A massless particle in a potential that changes its power in two dimensions: local-energy bounds for a nonlocal operator

In the continuum in two dimensions (ħ = c = 1), H = |p| + V(r), where |p| = √(−∇²) and V = 4r√(1 + r²). Bound the lowest level E for m = 0, |m| = 1 and |m| = 3. Gaps are relative to the kinetic energy.

Bounds are rounded outwards (lower ones down, upper ones up). Gaps come from the printed numbers.

Dividing out r^|m| turns each sector into the radial problem in D = 2 + 2|m| dimensions. The kernel of |p| is negative off the diagonal, so Barta's inequality survives: E ≥ inf L, with L = V + (|p|ψ)/ψ, for any positive ψ. Take ψ = z^h Q(z), with z = a²/(a² + r²), h = (D + 1)/2 and a polynomial Q. Since z^h is the Poisson kernel, |p| acts on it by a derivative in a, and further derivatives give |p|z^(h+j) = z^h Tⱼ(z)/a, with T₀ = 2hz − 1 and Tⱼ₊₁ = Tⱼ + [Tⱼ/2 − (1 − z)(hTⱼ + zTⱼ′)]/(h + j). For each number of terms, a is chosen anew and linear programs choose Q, which is rounded to integers, and interval arithmetic proves each infimum. The tables show L at a few radii, the Ritz upper bound from the same functions, and the gap between the two bounds.

For m = 0, D = 2, and the recursion starts with T₀ = −1 + 3z, T₁ = −1/3 − 2z + 5z², T₂ = −1/5 − 3z/5 − 3z² + 7z³ and T₃ = −1/7 − 12z/35 − 6z²/7 − 4z³ + 9z⁴.
- a = 0.6 and Q = 1 give L = V + (−5 + 15z)/3 ≥ 3.33, tightest at r = 0. This ψ has ⟨|p|⟩ = 5/3 and ⟨V⟩ ≈ 2.48835.
- a = 0.6 and Q = 5 + z give L = V + (−80 + 195z + 75z²)/(9Q) ≥ 3.45, tightest at r ≈ 0.49.
- a = 0.4 and Q = 20 − 22z + 9z² give L = V + (−217 + 1479z − 2055z² + 945z³)/(6Q) ≥ 3.56, tightest at r ≈ 0.20 and 0.49.
- a = 0.6 and Q = 1 + 9103z − 11258z² + 4800z³ give L = V + (−154292 − 1374861z + 7893345z² − 10290630z³ + 4536000z⁴)/(63Q) ≥ 3.656, tightest at r ≈ 0 and 0.42.
- a = 0.5 and Q = 1 + 18050z − 45387z² + 54945z³ − 34612z⁴ + 9231z⁵ give L ≥ 3.692, tightest at r ≈ 0, 0.24 and 0.56.
terms | L(0.06) | L(0.2) | L(0.4) | L(0.8) | L(2) | lower | upper | gap | lower bound's time
1 | 3.52 | 3.65 | 3.52 | 4.23 | 16.63 | 3.33 | 4.156 | 40% | 10 ms
2 | 3.70 | 3.76 | 3.50 | 4.10 | 16.50 | 3.45 | 3.839 | 19% | 0.2 s
3 | 3.72 | 3.57 | 3.60 | 4.14 | 16.47 | 3.56 | 3.853 | 14% | 0.3 s
4 | 3.812 | 3.752 | 3.657 | 3.863 | 12.752 | 3.656 | 3.7515 | 4.6% | 0.4 s
6 | 3.809 | 3.700 | 3.703 | 3.844 | 12.532 | 3.692 | 3.7494 | 2.8% | 0.5 s
With up to eight terms Ritz reaches 3.7479, which leaves a gap of 2.7% of the kinetic energy, itself about 2.06.

For |m| = 1, D = 4, and the recursion starts with T₀ = −1 + 5z, T₁ = −1/5 − 2z + 7z², T₂ = −3/35 − 3z/7 − 3z² + 9z³ and T₃ = −1/21 − 4z/21 − 2z²/3 − 4z³ + 11z⁴.
- a = 0.6 and Q = 1 give L = V + (−5 + 25z)/3 ≥ 5.26, tightest at r ≈ 0.66. This ψ has ⟨|p|⟩ = 10/3 and ⟨V⟩ ≈ 2.6274.
- a = 0.8 and Q = 4 + 5z give L = V + (−25 + 50z + 175z²)/(4Q) ≥ 5.53, tightest at r ≈ 0 and 0.59.
- a = 0.5 and Q = 14 − 21z + 10z² give L = V + (−746 + 7540z − 12390z² + 6300z³)/(35Q) ≥ 5.6, tightest at r ≈ 0.31 and 0.60.
- a = 0.6 and Q = 2 + 28z − 50z² + 25z³ give L = V + (−473 − 3080z + 34580z² − 57750z³ + 28875z⁴)/(63Q) ≥ 5.67, tightest at r ≈ 0.33 and 0.71.
- a = 0.8 and Q = 7 − 125z + 899z² − 1472z³ + 969z⁴ − 215z⁵ give L ≥ 5.774, tightest at r ≈ 0, 0.43 and 0.82.
terms | L(0.1) | L(0.3) | L(0.6) | L(1.2) | L(3) | lower | upper | gap | lower bound's time
1 | 6.84 | 6.25 | 5.30 | 7.50 | 36.60 | 5.26 | 5.961 | 21% | 8 ms
2 | 5.83 | 5.83 | 5.53 | 7.81 | 36.74 | 5.53 | 5.839 | 9.4% | 0.2 s
3 | 6.48 | 5.60 | 5.61 | 7.80 | 36.78 | 5.6 | 5.899 | 9.1% | 0.2 s
4 | 6.68 | 5.69 | 5.72 | 7.17 | 35.08 | 5.67 | 5.810 | 4.3% | 0.3 s
6 | 5.993 | 5.831 | 5.790 | 6.030 | 28.57 | 5.774 | 5.8057 | 0.97% | 0.5 s
With up to eight terms Ritz reaches 5.8055, which leaves a gap of 0.96% of the kinetic energy, itself about 3.27.

For |m| = 3, D = 8, and the recursion starts with T₀ = −1 + 9z, T₁ = −1/9 − 2z + 11z², T₂ = −1/33 − 3z/11 − 3z² + 13z³ and T₃ = −5/429 − 12z/143 − 6z²/13 − 4z³ + 15z⁴.
- a = 0.8 and Q = 1 give L = V + (−5 + 45z)/4 ≥ 8.47, tightest at r ≈ 0.79. This ψ has ⟨|p|⟩ = 5 and ⟨V⟩ ≈ 4.00601.
- a = 1 and Q = 1 + 3876z give L = V + (−1295 − 23229z + 127908z²)/(3Q) ≥ 8.61, tightest at r ≈ 0.76.
- a = 0.6 and Q = 7 − 15z + 9z² give L = V + (−925 + 14940z − 31680z² + 19305z³)/(99Q) ≥ 8.65, tightest at r ≈ 0.42 and 0.82.
- a = 0.8 and Q = 1 + 14562z − 24354z² + 11284z³ give L = V + (−167065 − 3864285z + 37625940z² − 59686770z³ + 27927900z⁴)/(132Q) ≥ 8.72, tightest at r ≈ 0.39 and 0.76.
- a = 1 and Q = 247 − 2424z + 8366z² − 10644z³ + 5631z⁴ − 923z⁵ give L ≥ 8.8443, tightest at r ≈ 0.55 and 0.90.
terms | L(0.15) | L(0.4) | L(0.8) | L(2) | L(4) | lower | upper | gap | lower bound's time
1 | 10.22 | 9.47 | 8.47 | 18.19 | 65.15 | 8.47 | 9.007 | 10% | 7 ms
2 | 9.25 | 9.08 | 8.62 | 17.53 | 62.74 | 8.61 | 8.875 | 5.2% | 0.1 s
3 | 14.41 | 8.68 | 8.66 | 18.07 | 65.04 | 8.65 | 8.934 | 5.5% | 0.2 s
4 | 9.25 | 8.72 | 8.73 | 17.26 | 62.17 | 8.72 | 8.861 | 2.7% | 0.3 s
6 | 9.109 | 8.8831 | 8.8467 | 16.593 | 66.36 | 8.8443 | 8.85354 | 0.18% | 0.6 s
With up to eight terms Ritz reaches 8.85334, which leaves a gap of 0.18% of the kinetic energy, itself about 5.14.

The step from m = 0 to |m| = 1 is between 2.026 and 2.114.